A relativistic kinetic energy with a quadratic-plus-quartic potential in three dimensions

(a) A particle in three dimensions has H = √(p² + M²) + V with M = 1 and V = r⁴ + r²/2 (ħ = c = 1). Enclose its lowest energy E₀ with angular momentum ℓ = 1.
(b) As in (a), with ℓ = 2.
(c) As in (a), with ℓ = 3.

Bounds are rounded outwards (lower ones down, upper ones up), and Kato's constant is rounded down. Gaps and percentages come from the rounded numbers as printed.

(a) Writing ψ = rYf(r), with Y a spherical harmonic, makes f a radial function in 5 dimensions, on which |p| acts as it does there. As e^(−t|p|) preserves positivity, Barta's |p| ≥ (|p|φ)/φ holds for φ > 0. On the Poisson kernel b(b² + r²)^(−3), and on its integral over b, |p| acts as −∂/∂b. By Cauchy–Schwarz, √(p² + M²) ≥ k|p| + M√(1 − k²) for 0 ≤ k ≤ 1.

Kato's inequality has the constant π/2 > 25/16 here, so |p| ≥ (25/16)/r. With k = 12/13 and U = V + (12/13)((25/16)/r),
  r(U − 621/256) = r⁵ + r³/2 − 621r/256 + 75/52 = (r − 3/4)²(r³ + 3r²/2 + 35r/16 + 39/16) + 237/3328 ≥ 0
so E₀ ≥ 621/256 + 5/13 = 9353/3328 > 2.81.

φ = (4/9 + r²)^(−2) gives |p| ≥ (8/3)/(4/9 + r²). With k = 12/13 and U = V + (12/13)((8/3)/(4/9 + r²)),
  (9r² + 4)(U − 89/30) = 9r⁶ + 17r⁴/2 − 247r²/10 + 2006/195 = 9r²(r² − 2/3)² + (41/2)(r² − 7/10)² + 1889/7800 ≥ 0
so E₀ ≥ 89/30 + 5/13 = 1307/390 > 3.35.

φ = (1 + r²)^(−3) gives |p| ≥ (5 − r²)/(1 + r²). With k = 12/13 and U = V + (12/13)((5 − r²)/(1 + r²)),
  (r² + 1)(U − 19/6) = r⁶ + 3r⁴/2 − 140r²/39 + 113/78 = (r² − 2/3)²(r² + 11/6) + (r² − 31/39)² + 19/9126 ≥ 0
so E₀ ≥ 19/6 + 5/13 = 277/78 > 3.55.

Upper bound. The state f = e^(−a²r²/2) has ⟨H⟩ ≤ √(5a²/2 + 1) + 35/(4a⁴) + 5/(4a²), by concavity of the root. That is least near a = 1.97, and a = 2 gives E₀ ≤ √11 + 35/64 + 5/16 = 55/64 + √11 < 4.18.

So 3.55 ≤ E₀ ≤ 4.18, a gap of 21% of the height above M + min V (3.04). Numerically (uncertified) E₀ ≈ 4.043. On the same scale the lower bounds 2.81, 3.35 and 3.55 miss it by 41%, 23% and 16%, and the upper by 4.5%.

(b) Writing ψ = r²Yf(r), with Y a spherical harmonic, makes f a radial function in 7 dimensions, on which |p| acts as it does there. On the Poisson kernel b(b² + r²)^(−4), and on its integral over b, |p| acts as −∂/∂b.

Kato's inequality has the constant 8/π > 5/2 here, so |p| ≥ (5/2)/r. With k = 24/25 and U = V + (24/25)((5/2)/r),
  r(U − 59/16) = r⁵ + r³/2 − 59r/16 + 12/5 = r(r − 5/6)²(r² + 5r/3 + 31/12) + (85/27)(r − 74/85)² + 32/2295 ≥ 0
so E₀ ≥ 59/16 + 7/25 = 1587/400 > 3.96.

φ = (1 + r²)^(−3) gives |p| ≥ 6/(1 + r²). With k = 24/25 and U = V + (24/25)(6/(1 + r²)),
  (r² + 1)(U − 169/40) = r⁶ + 3r⁴/2 − 149r²/40 + 307/200 = r²(r² − 3/4)² + 3(r² − 343/480)² + 239/76800 ≥ 0
so E₀ ≥ 169/40 + 7/25 = 901/200 > 4.50.

φ = (1 + r²)^(−4) gives |p| ≥ (7 − r²)/(1 + r²). With k = 24/25 and U = V + (24/25)((7 − r²)/(1 + r²)),
  (r² + 1)(U − 13/3) = r⁶ + 3r⁴/2 − 719r²/150 + 179/75 = r²(r² − 4/5)² + (31/10)(r² − 163/186)² + 331/55800 ≥ 0
so E₀ ≥ 13/3 + 7/25 = 346/75 > 4.61.

Upper bound. The state f = e^(−a²r²/2) has ⟨H⟩ ≤ √(7a²/2 + 1) + 63/(4a⁴) + 7/(4a²), by concavity of the root. That is least near a = 2.13, and a = 2 gives E₀ ≤ √15 + 63/64 + 7/16 = 91/64 + √15 < 5.30.

So 4.61 ≤ E₀ ≤ 5.30, a gap of 17% of the height above M + min V (4.13). Numerically (uncertified) E₀ ≈ 5.130. On the same scale the lower bounds 3.96, 4.50 and 4.61 miss it by 28%, 15% and 13%, and the upper by 4.1%.

(c) Writing ψ = r³Yf(r), with Y a spherical harmonic, makes f a radial function in 9 dimensions, on which |p| acts as it does there. On the Poisson kernel b(b² + r²)^(−5), and on its integral over b, |p| acts as −∂/∂b.

φ = (1 + r²)^(−4) gives |p| ≥ 8/(1 + r²). With k = 24/25 and U = V + (24/25)(8/(1 + r²)),
  (r² + 1)(U − 211/40) = r⁶ + 3r⁴/2 − 191r²/40 + 481/200 = r²(r² − 1)² + (7/2)(r² − 33/40)² + 73/3200 ≥ 0
so E₀ ≥ 211/40 + 7/25 = 1111/200 > 5.55.

φ = (1 + r²)^(−5) gives |p| ≥ (9 − r²)/(1 + r²). With k = 24/25 and U = V + (24/25)((9 − r²)/(1 + r²)),
  (r² + 1)(U − 16/3) = r⁶ + 3r⁴/2 − 869r²/150 + 248/75 = (r² − 1)²(r² + 5/2) + (r² − 269/300)² + 239/90000 ≥ 0
so E₀ ≥ 16/3 + 7/25 = 421/75 > 5.61.

Upper bound. The state f = e^(−a²r²/2) has ⟨H⟩ ≤ √(9a²/2 + 1) + 99/(4a⁴) + 9/(4a²), by concavity of the root. That is least near a = 2.26, and a = 7/3 gives E₀ ≤ √102/2 + 8019/9604 + 81/196 < 6.30.

So 5.61 ≤ E₀ ≤ 6.30, a gap of 13% of the height above M + min V (5.16). Numerically (uncertified) E₀ ≈ 6.161. On the same scale the lower bounds 5.55 and 5.61 miss it by 12% and 11%, and the upper by 2.7%.